OH⁸⁺ at a bond length of 0.6: bounding the mean inverse distance from the nucleus of charge 1 from both sides by a moment bootstrap

An electron moves around two fixed nuclei on the z axis: A, of charge 8, at z = −0.3, and B, of charge 1, at z = 0.3. Its distances are a from A and b from B. E is the ground-state energy. In atomic units, without the constant Coulomb energy between A and B,
  H = −∇²/2 + V, with V = −8/a − 1/b.
Take it as known from a trial state that E ≤ −33.671. The trial state's other means are not bounds, however. The task is to bound the mean inverse distance from the nucleus of charge 1 in the exact state, without a basis set.

Use the prolate spheroidal coordinates λ = 5(a + b)/3 and μ = 5(a − b)/3, and let p = λ² − μ², so that λ ≥ 1, −1 ≤ μ ≤ 1 and V = 70μ/(3p) − 30λ/p. The lowest state is unique and has no nodes, so it is a function of λ and μ. With Δ = ∇²,
  |∇λ|² = 100(λ² − 1)/(9p), |∇μ|² = 100(1 − μ²)/(9p), ∇λ·∇μ = 0, Δλ = 200λ/(9p), Δμ = −200μ/(9p).
The quantity to bound is the mean of O = 10λ/(3p) + 10μ/(3p). In the trial state, which comes from a large variational calculation, this mean is about 1.68 (computed).

Let ψ be the lowest state, ⟨X⟩ the mean of X with weight |ψ|², and g = ∇ ln ψ. For any function f, ⟨f(H − E)⟩ = 0, which after integrating by parts reads
  ⟨f|g|²/2 + f(V − E) − Δf/4⟩ = 0.
For any vector field Y, integrating by parts gives
  ⟨Y·g + div Y/2⟩ = 0,
where div(h∇v) = ∇h·∇v + hΔv. Here Y and ∇f must stay bounded near the charges, have no jumps, and grow at most like a power, so that no boundary term is left. The bootstrap keeps a few of these identities, forgets that they come from a wave function, and allows any probability distribution of the configuration and of g that satisfies them. The bound is the most extreme mean of any allowed distribution. An identity that this distribution already satisfies can't improve it alone. One that it violates may not either, if other distributions tie with it. To prove a bound, add the identities with multipliers, so that f and Y become sums. Completing the square in g gives
  ⟨f(V − E) − Δf/4 + div Y/2 − |Y|²/(2f)⟩ ≤ 0, provided that f ≥ 0.
As f ≥ 0, this stays true with E raised to −33.671. Call the function in these brackets U. Then if O + U ≥ C everywhere, ⟨O⟩ ≥ C, and if O − U ≤ C everywhere, ⟨O⟩ ≤ C. “Proved” means that this was verified rigorously for all configurations by Bernstein subdivision. Proved bounds are rounded outwards. Limits are for ε → 0⁺, and a vanishing probability can still add to a mean that is large there. The distributions are rounded, so they meet even the kept identities only to within about 3% of their terms.

Each round scans a list of 26 simple identities for single additions, taking each f with its matching Y. It also looks for groups, by adding all the identities up to some degree and, if they gain, dropping the least useful in turn. It sets aside additions that gain too little, are numerically doubtful, or would bring more than 6 new identities or 14 in all. Of the rest it keeps the one with the largest estimate of ln(old gap/new gap)/(n + 1), even if another has a better bound. Here n is the number of identities added, and the gap is to the trial state's mean of O. Any other additions shown are picked afterwards, and only if their bounds are worse and don't nearly tie. The tests on the distributions also come afterwards, and play no part in the choice.

First the lower bound. Start with (1) and (2):
  (1) f = 1: ⟨|g|²⟩/2 + 70⟨μ/p⟩/3 − 30⟨λ/p⟩ − E = 0.
  (2) Y = ∇λ: ⟨∇λ·g⟩ + 100⟨λ/p⟩/9 = 0.
These alone give nothing beyond the range of O itself (computed).

Round 1. Some of the candidate identities:
  (3) Y = μ∇λ: ⟨μ∇λ·g⟩ + 100⟨λμ/p⟩/9 = 0.
  (4) Y = μ∇μ: ⟨μ∇μ·g⟩ + 50⟨1/p⟩/9 − 50⟨μ²/p⟩/3 = 0.
  (5) Y = ∇μ: ⟨∇μ·g⟩ − 100⟨μ/p⟩/9 = 0.
Adding identities to those kept so far would give (computed):
  (3): no gain (meaning under about 1% of what is left to gain)
  (4): ⟨O⟩ ≥ 0.498
  (5): ⟨O⟩ ≥ 1.671
Keep (5). With f = 1 and Y = 2.4∇λ + 2.4∇μ, ⟨O⟩ ≥ 1.671 is proved.
The allowed distribution with the smallest ⟨O⟩ is about this one (computed), which no wave function has:
  probability 0.61 at λ = 1.5, μ = −1 (on the axis, 0.15 from A), with g = −2.4∇λ − 2.4∇μ
  probability 0.39 at λ = 1, μ = −0.5 (between A and B, 0.15 from A), with g = −2.4∇λ − 2.4∇μ
  probability 0.4ε at λ = 1, μ = ε − 1 (at A), with g = −2.4∇λ − 2.4∇μ

Round 2. Some of the candidate identities, tested on this distribution with E = −33.671:
  (6) f = μ: ⟨μ|g|²⟩/2 + 50⟨μ/p⟩/9 − 30⟨λμ/p⟩ + 70⟨μ²/p⟩/3 − E⟨μ⟩ = 0.
    Here the left side is −25.8 − 5.3 + 35.8 + 19.1 − 27.1 ≈ −3.3.
  (3) as above.
    Here the left side is 16.3 − 13.2 ≈ 3.1.
  (4) as above.
    Here the left side is 5.2 + 6.7 − 13.6 ≈ −1.7.
  (7) f = λ: ⟨λ|g|²⟩/2 − 50⟨λ/p⟩/9 − 30⟨λ²/p⟩ + 70⟨λμ/p⟩/3 − E⟨λ⟩ = 0.
    Here the left side is 41.8 − 8.1 − 54.5 − 27.8 + 43.9 ≈ −4.7.
  (8) Y = λ∇λ: ⟨λ∇λ·g⟩ + 50⟨λ²/p⟩/3 − 50⟨1/p⟩/9 = 0.
    Here the left side is −24.4 + 30.3 − 6.7 ≈ −0.8.
  (9) Y = λ∇μ: ⟨λ∇μ·g⟩ − 100⟨λμ/p⟩/9 = 0.
    Here the left side is −10.4 + 13.2 ≈ 2.8.
Adding identities to those kept so far would give (computed):
  (3), (4), (6), (7), (8) and (9): ⟨O⟩ ≥ 1.6747
  (4): no gain
  (3): no gain
  (7) and (8): no gain
Keep (3), (4), (6), (7), (8) and (9). Leaving one of them out would give, for example (computed):
  (3), (4), (6), (7) and (8) alone: no gain
  (3), (4), (6), (7) and (9) alone: ⟨O⟩ ≥ 1.6712
With f = 1.001305 + 0.04895λ − 0.05122μ and Y = (2.422746 + 0.1205λ − 0.1267μ)∇λ + (2.37 + 0.12λ − 0.126μ)∇μ, ⟨O⟩ ≥ 1.67461 is proved.
The allowed distribution with the smallest ⟨O⟩ is about this one (computed), which no wave function has:
  probability 0.464 at λ = 1.216, μ = −0.62 (0.18 from A), with g = −2.42∇λ − 2.37∇μ
  probability 0.3 at λ = 1.55, μ = −1 (on the axis, 0.17 from A), with g = −2.42∇λ − 2.38∇μ
  probability 0.18 at λ = 1.17, μ = −0.72 (0.14 from A), with g = −2.42∇λ − 2.37∇μ
  probability 0.036 at λ = 1.58, μ = 0.2 (0.41 from B), with g = −2.42∇λ − 2.37∇μ
  probability 0.02 at λ = 1, μ = −0.97 (between A and B, 0.0090 from A), with g = −2.42∇λ − 2.37∇μ
  probability 0.032ε at λ = 1/ε + 1, μ = 0 (far away, in the midplane), with g = −2.46∇λ − 2.45∇μ

Round 3. Some of the candidate identities, tested on this distribution with E = −33.671:
  (10) f = λ²: ⟨λ²|g|²⟩/2 + 50⟨1/p⟩/9 − 50⟨λ²/p⟩/3 − 30⟨λ³/p⟩ + 70⟨λ²μ/p⟩/3 − E⟨λ²⟩ = 0.
    Here the left side tends to +∞.
  (11) Y = λ²∇λ: ⟨λ²∇λ·g⟩ + 200⟨λ³/p⟩/9 − 100⟨λ/p⟩/9 = 0.
    Here the left side tends to −∞.
  (12) f = μ²: ⟨μ²|g|²⟩/2 − 50⟨1/p⟩/9 + 50⟨μ²/p⟩/3 − 30⟨λμ²/p⟩ + 70⟨μ³/p⟩/3 − E⟨μ²⟩ = 0.
    Here the left side is 19.0 − 6.7 + 13.4 − 29.3 − 16.4 + 19.9 ≈ −0.1.
  (13) Y = μ²∇λ: ⟨μ²∇λ·g⟩ + 100⟨λμ²/p⟩/9 = 0.
    Here the left side is −11.3 + 10.9 ≈ −0.4.
  (14) Y = μ²∇μ: ⟨μ²∇μ·g⟩ + 100⟨μ/p⟩/9 − 200⟨μ³/p⟩/9 = 0.
    Here the left side is −4.5 − 10.6 + 15.6 ≈ 0.5.
  (15) Y = λ²∇μ: ⟨λ²∇μ·g⟩ − 100⟨λ²μ/p⟩/9 = 0.
    Here the left side is −15.3 + 15.9 ≈ 0.6.
Adding identities to those kept so far would give (computed):
  (10) and (11): ⟨O⟩ ≥ 1.67497
  (10), (12), (13) and (14): ⟨O⟩ ≥ 1.67533
  (13): ⟨O⟩ ≥ 1.67484
  (15): ⟨O⟩ ≥ 1.67484
Keep (10), (12), (13) and (14). Leaving one of them out would give, for example (computed):
  (12), (13) and (14) alone: ⟨O⟩ ≥ 1.67486
  (10), (12) and (13) alone: ⟨O⟩ ≥ 1.67501
With f = 1.134583 + 0.04877λ − 0.11294μ + 0.0005λ² − 0.0406μ² and Y = (2.740355 + 0.1266λ − 0.276μ − 0.0998μ²)∇λ + (2.6496 + 0.12λ − 0.326μ − 0.1μ²)∇μ, ⟨O⟩ ≥ 1.67529 is proved.
One more round was tried, but did not end in a better proved bound.

Now the upper bound. Start with (1) and (2).
With f = 0.143 and Y = 0.69∇λ, ⟨O⟩ ≤ 13.7 is proved.
The allowed distribution with the largest ⟨O⟩ is about this one (computed), which no wave function has:
  probability 1 at λ = 1.5, μ = 1 (on the axis, 0.15 from B), with g = −4.83∇λ
  probability 5.2ε at λ = 1, μ = ε − 1 (at A), with g = −4.83∇λ
  probability 2ε at λ = 1 + ε, μ = 1 (at B), with g = −4.83∇λ

Round 1. Some of the candidate identities, tested on this distribution with E = −33.671:
  (4) as above.
    Here the left side is 0 + 24.4 − 73.3 ≈ −48.9.
  (5) as above.
    Here the left side is 0 + 8.89 ≈ 8.89.
Adding identities to those kept so far would give (computed):
  (4): ⟨O⟩ ≤ 2.5
  (5): ⟨O⟩ ≤ 12.7
Keep (4). With f = 0.145 and Y = 0.4∇λ − 0.34μ∇μ, ⟨O⟩ ≤ 2.53 is proved.
The allowed distribution with the largest ⟨O⟩ is about this one (computed), which no wave function has:
  probability 0.88 at λ = 1.198, μ = −0.83 (0.11 from A), with g = −2.76∇λ − 1.95∇μ
  probability 0.12 at λ = 1.205, μ = 0.82 (0.12 from B), with g = −2.76∇λ + 1.92∇μ

Round 2. Some of the candidate identities, tested on this distribution with E = −33.671:
  (6) as above.
    Here the left side is −21.2 − 4.7 + 30.6 + 21.4 − 21.3 ≈ 4.8.
  (3) as above.
    Here the left side is 11.3 − 11.3 ≈ 0.0.
  (13) as above.
    Here the left side is −12.3 + 12.2 ≈ −0.1.
  (9) as above.
    Here the left side is −8.2 + 11.3 ≈ 3.1.
  (12) as above.
    Here the left side is 23.0 − 7.4 + 15.3 − 32.9 − 13.8 + 23.1 ≈ 7.3.
  (5) as above.
    Here the left side is −6.87 + 9.47 ≈ 2.60.
Adding identities to those kept so far would give (computed):
  (3) and (6): ⟨O⟩ ≤ 2.45
  (9): ⟨O⟩ ≤ 2.45
  (12) and (13): ⟨O⟩ ≤ 2.15
  (5): ⟨O⟩ ≤ 2.44
Keep (12) and (13). Leaving one of them out would give, for example (computed):
  (13) alone: no gain
  (12) alone: ⟨O⟩ ≤ 2.38
With f = 0.124 + 0.08μ² and Y = (0.33 + 0.2μ²)∇λ − 0.38μ∇μ, ⟨O⟩ ≤ 2.17 is proved.
The allowed distribution with the largest ⟨O⟩ is about this one (computed), which no wave function has:
  probability 0.69 at λ = 1.208, μ = −0.74 (0.14 from A), with g = −2.62∇λ − 1.68∇μ
  probability 0.18 at λ = 1.21, μ = 0.43 (0.23 from B), with g = −2.64∇λ + 1.18∇μ
  probability 0.13 at λ = 1.214, μ = −1 (on the axis, 0.064 from A), with g = −2.6∇λ − 1.86∇μ

Round 3. Some of the candidate identities, tested on this distribution with E = −33.671:
  (3) as above.
    Here the left side is 10.4 − 10.4 ≈ 0.0.
  (5) as above.
    Here the left side is −4.89 + 8.60 ≈ 3.71.
Adding identities to those kept so far would give (computed):
  (3): no gain
  (5): ⟨O⟩ ≤ 1.95
Keep (5). With f = 0.308 + 0.074μ² and Y = (0.77 + 0.18μ²)∇λ + (0.5 − 0.32μ)∇μ, ⟨O⟩ ≤ 1.96 is proved.
The allowed distribution with the largest ⟨O⟩ is about this one (computed), which no wave function has:
  probability 0.773 at λ = 1.22, μ = −0.65 (0.17 from A), with g = −2.49∇λ − 2.09∇μ
  probability 0.21 at λ = 1.22, μ = −1 (on the axis, 0.066 from A), with g = −2.49∇λ − 2.15∇μ
  probability 0.017 at λ = 1.22, μ = 1 (on the axis, 0.066 from B), with g = −2.49∇λ − 0.47∇μ

Round 4. Some of the candidate identities, tested on this distribution with E = −33.671:
  (16) Y = μ³∇λ: ⟨μ³∇λ·g⟩ + 100⟨λμ³/p⟩/9 = 0.
    Here the left side is 8.03 − 8.06 ≈ −0.03.
  (3) as above.
    Here the left side is 11.7 − 11.7 ≈ 0.0.
  (7) as above.
    Here the left side is 36.8 − 8.1 − 53.1 − 24.7 + 41.1 ≈ −8.0.
  (8) as above.
    Here the left side is −19.6 + 29.5 − 6.6 ≈ 3.3.
  (17) f = μ³: ⟨μ³|g|²⟩/2 − 50⟨μ/p⟩/3 + 100⟨μ³/p⟩/3 − 30⟨λμ³/p⟩ + 70⟨μ⁴/p⟩/3 − E⟨μ³⟩ = 0.
    Here the left side is −12.8 + 14.4 − 19.8 + 21.8 + 13.9 − 13.6 ≈ 3.9.
Adding identities to those kept so far would give (computed):
  (3): no gain
  (7) and (8): no gain
  (16) and (17): ⟨O⟩ ≤ 1.819
Keep (16) and (17). Leaving one of them out would give, for example (computed):
  (16) alone: no gain
  (17) alone: ⟨O⟩ ≤ 1.861
With f = 0.2745 + 0.083μ² + 0.04μ³ and Y = (0.683 + 0.2μ² + 0.1μ³)∇λ + (0.5 − 0.224μ)∇μ, ⟨O⟩ ≤ 1.825 is proved.

Together, 1.67529 ≤ ⟨O⟩ ≤ 1.825.